Temple's inequality for a quartic-plus-sextic potential on the line

(a) A particle on the line has H = −d²/dx² + V with V = x⁶/5 + x⁴/2 (ħ²/2m = 1). E₀ is its lowest energy. Enclose E₀ from the mean and variance of H in simple states, with a proved bound on the next level.
(b) As in (a), with V = x⁶/2 + x⁴/2.
(c) As in (a), with V = 2x⁶ + x⁴/2.

Bounds are rounded outwards (lower ones down, upper ones up), ρ is rounded down, and energy variances are rounded up. Gaps and percentages come from the rounded numbers as printed.

(a) The ground state has no node, so work among even states. By symmetry all formulas are written for x > 0.

Let E₁ be the next level in this sector. The harmonic potential V₀ = 9x²/4 has levels eₙ = (3/2)(4n + 1). Since
  V − V₀ + 5/3 = x⁶/5 + x⁴/2 − 9x²/4 + 5/3 = (x² − 3/2)²(x²/5 + 1/10) + (x² − 6/5)² + 1/600 ≥ 0
min–max gives E₁ ≥ 15/2 − 5/3 = 35/6.

If E₁ ≥ ρ, then (H − E₀)(H − ρ) ≥ 0, so a state of mean energy η < ρ and variance σ² gives Temple's bounds η − σ²/(ρ − η) ≤ E₀ ≤ η. Take ρ = 35/6.

For ψ = φ = e^(−3x²/4), (H − 3/2)ψ = (x⁶/5 + x⁴/2 − 9x²/4)φ. Averaging over the normalized φ², ⟨xⁿ⁺²⟩/⟨xⁿ⟩ = (n + 1)/3, so ⟨x²⟩ = 1/3, ⟨x⁴⟩ = 1/3, ⟨x⁶⟩ = 5/9, ⟨x⁸⟩ = 35/27, ⟨x¹⁰⟩ = 35/9 and ⟨x¹²⟩ = 385/27. Then
  (ψ, (H − 3/2)ψ) = ⟨x⁶/5 + x⁴/2 − 9x²/4⟩ = 1/9 + 1/6 − 3/4 = −17/36
  ‖(H − 3/2)ψ‖² = ⟨x¹²/25 + x¹⁰/5 − 13x⁸/20 − 9x⁶/4 + 81x⁴/16⟩ = 77/135 + 7/9 − 91/108 − 5/4 + 27/16 = 679/720
so η = 3/2 − 17/36 = 37/36 and σ² = 679/720 − (17/36)² = 2333/3240. Thus E₀ ≥ 37/36 − (2333/3240)/(35/6 − 37/36) = 9113/10380 > 0.877.

So 0.877 ≤ E₀ ≤ 1.028, a gap of 15% of the zero-point energy. Numerically (uncertified) E₀ ≈ 0.9875. On the same scale the lower bound misses it by 11%, and the upper by 4.1%. By Eckart's inequality this state has a squared overlap of at least (ρ − η)/(ρ − E₀) ≥ (173/36)/(35/6 − 0.877) ≥ 0.969 with the true one.

(b) The harmonic potential V₀ = 4x² has levels eₙ = 2(4n + 1). Since
  V − V₀ + 88/27 = x⁶/2 + x⁴/2 − 4x² + 88/27 = (x² − 4/3)²(x²/2 + 11/6) ≥ 0
min–max gives E₁ ≥ 10 − 88/27 = 182/27.

Take ρ = 20/3.

For ψ = φ = e^(−x²), (H − 2)ψ = (x⁶/2 + x⁴/2 − 4x²)φ. Averaging over the normalized φ², ⟨xⁿ⁺²⟩/⟨xⁿ⟩ = (n + 1)/4, so ⟨x²⟩ = 1/4, ⟨x⁴⟩ = 3/16, ⟨x⁶⟩ = 15/64, ⟨x⁸⟩ = 105/256, ⟨x¹⁰⟩ = 945/1024 and ⟨x¹²⟩ = 10395/4096. Then
  (ψ, (H − 2)ψ) = ⟨x⁶/2 + x⁴/2 − 4x²⟩ = 15/128 + 3/32 − 1 = −101/128
  ‖(H − 2)ψ‖² = ⟨x¹²/4 + x¹⁰/2 − 15x⁸/4 − 4x⁶ + 16x⁴⟩ = 10395/16384 + 945/2048 − 1575/1024 − 15/16 + 3 = 26547/16384
so η = 2 − 101/128 = 155/128 and σ² = 26547/16384 − (101/128)² = 8173/8192. Thus E₀ ≥ 155/128 − (8173/8192)/(20/3 − 155/128) > 1.028.

For ψ = (1 + x²)φ with φ = e^(−3x²/2), (H − 1)ψ = (x⁸/2 + x⁶ − 17x⁴/2 + 5x²)φ. Averaging over the normalized φ², ⟨xⁿ⁺²⟩/⟨xⁿ⟩ = (n + 1)/6, so ⟨x²⟩ = 1/6, ⟨x⁴⟩ = 1/12, ⟨x⁶⟩ = 5/72, ⟨x⁸⟩ = 35/432, ⟨x¹⁰⟩ = 35/288, ⟨x¹²⟩ = 385/1728, ⟨x¹⁴⟩ = 5005/10368 and ⟨x¹⁶⟩ = 25025/20736. Then
  ‖ψ‖² = ⟨x⁴ + 2x² + 1⟩ = 1/12 + 1/3 + 1 = 17/12
  (ψ, (H − 1)ψ) = ⟨x¹⁰/2 + 3x⁸/2 − 15x⁶/2 − 7x⁴/2 + 5x²⟩ = 35/576 + 35/288 − 25/48 − 7/24 + 5/6 = 13/64
  ‖(H − 1)ψ‖² = ⟨x¹⁶/4 + x¹⁴ − 15x¹²/2 − 12x¹⁰ + 329x⁸/4 − 85x⁶ + 25x⁴⟩ = 25025/82944 + 5005/10368 − 1925/1152 − 35/24 + 11515/1728 − 425/72 + 25/12 = 41425/82944
so η = 1 + (13/64)/(17/12) = 311/272 and σ² = (41425/82944)/(17/12) − (39/272)² < 0.332. Thus E₀ ≥ 311/272 − 0.332/(20/3 − 311/272) > 1.083.

So 1.083 ≤ E₀ ≤ 1.144, a gap of 5.5% of the zero-point energy. Numerically (uncertified) E₀ ≈ 1.1167. On the same scale the lower bounds 1.028 and 1.083 miss it by 7.9% and 3.0%, and the upper bounds 1.211 and 1.144 by 8.4% and 2.4%. By Eckart's inequality the last state has a squared overlap of at least (ρ − η)/(ρ − E₀) ≥ (4507/816)/(20/3 − 1.083) ≥ 0.989 with the true one.

(c) The harmonic potential V₀ = 9x² has levels eₙ = 3(4n + 1). Since
  V − V₀ + 27/4 = 2x⁶ + x⁴/2 − 9x² + 27/4 = (x² − 1)²(2x² + 1/2) + 4(x² − 5/4)² ≥ 0
min–max gives E₁ ≥ 15 − 27/4 = 33/4.

Take ρ = 33/4.

For ψ = φ = e^(−3x²/2), (H − 3)ψ = (2x⁶ + x⁴/2 − 9x²)φ. Averaging over the normalized φ², ⟨xⁿ⁺²⟩/⟨xⁿ⟩ = (n + 1)/6, so ⟨x²⟩ = 1/6, ⟨x⁴⟩ = 1/12, ⟨x⁶⟩ = 5/72, ⟨x⁸⟩ = 35/432, ⟨x¹⁰⟩ = 35/288 and ⟨x¹²⟩ = 385/1728. Then
  (ψ, (H − 3)ψ) = ⟨2x⁶ + x⁴/2 − 9x²⟩ = 5/36 + 1/24 − 3/2 = −95/72
  ‖(H − 3)ψ‖² = ⟨4x¹² + 2x¹⁰ − 143x⁸/4 − 9x⁶ + 81x⁴⟩ = 385/432 + 35/144 − 5005/1728 − 5/8 + 27/4 = 2513/576
so η = 3 − 95/72 = 121/72 and σ² = 2513/576 − (95/72)² = 1699/648. Thus E₀ ≥ 121/72 − (1699/648)/(33/4 − 121/72) = 4849/3784 > 1.28.

So 1.28 ≤ E₀ ≤ 1.69, a gap of 28% of the zero-point energy. Numerically (uncertified) E₀ ≈ 1.444. On the same scale the lower bound misses it by 11%, and the upper by 17%. By Eckart's inequality this state has a squared overlap of at least (ρ − η)/(ρ − E₀) ≥ (473/72)/(33/4 − 1.28) ≥ 0.942 with the true one.